Free energy of the hard-core lattice gas on the king's-move lattice

The infinite king's-move lattice has a site at each integer (x,y). Bonds join sites that differ by (1,0), (0,1), (1,−1) or (1,1). Each site holds n = 0 or 1 particles. The Boltzmann weight has a factor (1 − nᵢnⱼ) for each bond and (1/2)^nᵢ for each site. Bound κ = lim Z^(1/N), where Z sums these weights on a rectangle of N sites with free boundaries. The free energy per site is −kT ln κ.

Bounds are rounded outwards (lower ones down, upper ones up). Gaps and percentages come from the printed numbers.

Let λₙ and μₙ be the growth factors of Z per row on an open strip and on a cylinder, with rows of n sites. Building Z column by column instead uses a matrix S that is symmetric, because the weights are mirror symmetric. Rayleigh's principle for S, with half of a strip as trial vector, gives κ^(n−m) ≥ λₙ/λₘ for odd m < n, and tr Sⁿ gives κⁿ ≤ μₙ for even n (Calkin–Wilf).

Each growth factor is the top eigenvalue of a transfer matrix T. Rows equivalent under spatial symmetry form one class, as do those joined by a slash, which continue alike. Entry (i, j) sums the weights of all rows of class j that can follow one of class i. Rows that are forbidden, or that nothing can follow, are left out.

Strip of 1, on 0, 1: 2T = [2 1; 2 0], so λ₁ = (1 + √3)/2 ≈ 1.3660.
Strip of 2, on 00, 01: T = [1 1; 1 0], so λ₂ = (1 + √5)/2 ≈ 1.6180. Closing it changes nothing, so μ₂ = λ₂.
Strip of 3, on 000, 001, 010/101: 4T = [4 4 3; 4 2 0; 4 0 0] has the characteristic factor x³ − 6x² − 20x + 24, so λ₃ ≈ 2.0257.
Cylinder of 3, on 000, 001: 2T = [2 3; 2 0], so μ₃ = (1 + √7)/2 ≈ 1.8229.
Strip of 4, on 0000, 0001, 0010, 0101/1001: 4T = [4 4 4 3; 4 2 2 0; 4 2 0 0; 4 0 0 0] has the characteristic factor x⁴ − 6x³ − 40x² + 8x + 48, so λ₄ ≈ 2.4767.
Cylinder of 4, on 0000, 0001, 0101: 2T = [2 4 1; 2 1 0; 2 0 0] has the characteristic factor x³ − 3x² − 8x + 2, so μ₄ ≈ 2.3167.
Strip of 5, on 00000, 00001, 00010, 00100, 00101, 01001/01010/10101, 10001: 8T = [8 8 8 4 4 7 2; 8 4 4 4 2 0 0; 8 4 4 0 0 0 0; 8 8 0 0 0 0 2; 8 4 0 0 0 0 0; 8 0 0 0 0 0 0; 8 0 0 4 0 0 0] maps (21, 14, 11, 12, 9, 7, 9) to (519, 334, 268, 298, 224, 168, 216), so 334/14 ≤ 8λ₅ ≤ 224/9. Numerically, λ₅ ≈ 3.0578.
Strip of 6, on 000000, 000001, 000010, 000100, 000101, 001001/001010, 010001, 010010/010101/100101, 100001: 4T = [4 4 4 4 2 4 2 3 1; 4 2 2 4 1 2 0 0 0; 4 2 2 2 1 0 0 0 0; 4 4 2 0 0 0 1 0 1; 4 2 2 0 0 0 0 0 0; 4 2 0 0 0 0 0 0 0; 4 0 0 2 0 0 0 0 0; 4 0 0 0 0 0 0 0 0; 4 0 0 4 0 0 0 0 0] maps (42, 27, 22, 23, 18, 15, 14, 11, 17) to (630, 406, 330, 351, 266, 222, 214, 168, 260), so 266/18 ≤ 4λ₆ ≤ 260/17. Numerically, λ₆ ≈ 3.7598.
Cylinder of 6, on 000000, 000001, 000101, 001001/010101: 4T = [4 12 6 4; 4 6 1 0; 4 2 0 0; 4 0 0 0] maps (49, 27, 18, 14) to (684, 376, 250, 196), so 250/18 ≤ 4μ₆ ≤ 196/14. Numerically, μ₆ ≈ 3.4851.
Cylinder of 8, on 00000000, 00000001, 00000101, 00001001, 00010001, 00010101, 00100101/01010101: 8T = [8 32 16 16 8 8 9; 8 20 6 4 2 1 0; 8 12 2 0 0 0 0; 8 8 0 0 0 0 0; 8 8 0 0 2 0 0; 8 4 0 0 0 0 0; 8 0 0 0 0 0 0] maps (58, 32, 21, 17, 18, 14, 11) to (2451, 1348, 890, 720, 756, 592, 464), so 756/18 ≤ 8μ₈ ≤ 890/21. Numerically, μ₈ ≈ 5.2762.

Each eigenvalue lies between a Rayleigh quotient and the largest ratio (Tv)ᵢ/vᵢ of a positive vector (Collatz–Wielandt), and what follows uses those enclosures unrounded, or the exact values. The table skips some odd n, takes the best m, and gives the least gap so far in ln κ over the estimated entropy, Δ ≈ 0.286 per site.
n | m | κ ≥ | κ ≤ | gap/Δ | time
2 | 1 | 1.1844 | 1.2721 | 25% | <0.01 s
3 | 1 | 1.2177 | – | 15% | <0.01 s
4 | 3 | 1.2226 | 1.2338 | 3.2% | <0.01 s
5 | 3 | 1.2286 | – | 1.5% | <0.01 s
6 | 5 | 1.2295 | 1.2314 | 0.54% | <0.01 s
8 | 7 | 1.23080 | 1.23110 | 0.085% | <0.01 s
10 | 9 | 1.231016 | 1.231065 | 0.014% | 0.01 s
12 | 11 | 1.2310534 | 1.2310618 | 0.0024% | 0.03 s
14 | 13 | 1.2310598 | 1.2310614 | 0.00045% | 0.1 s
16 | 15 | 1.23106100 | 1.23106126 | 7.4×10⁻⁵% | 0.6 s

Parity matters here: λ₃/λ₂ = 1.252 exceeds κ and μ₃^(1/3) = 1.2216 is below κ. In ln κ, the row n = 4 lies 2.4% of Δ below the best lower bound and 0.78% above the best upper one, whereas the naive λ₄^(1/4) = 1.254 lies 6.5% above the upper.

Altogether 0.20787639 ≤ ln κ ≤ 0.20787662. Averaging each interaction independently, like Pauling, gives κ ≈ 3/2 × (8/9)² × 64/81 = 0.93644, whose logarithm lies 96% of Δ below the lower bound.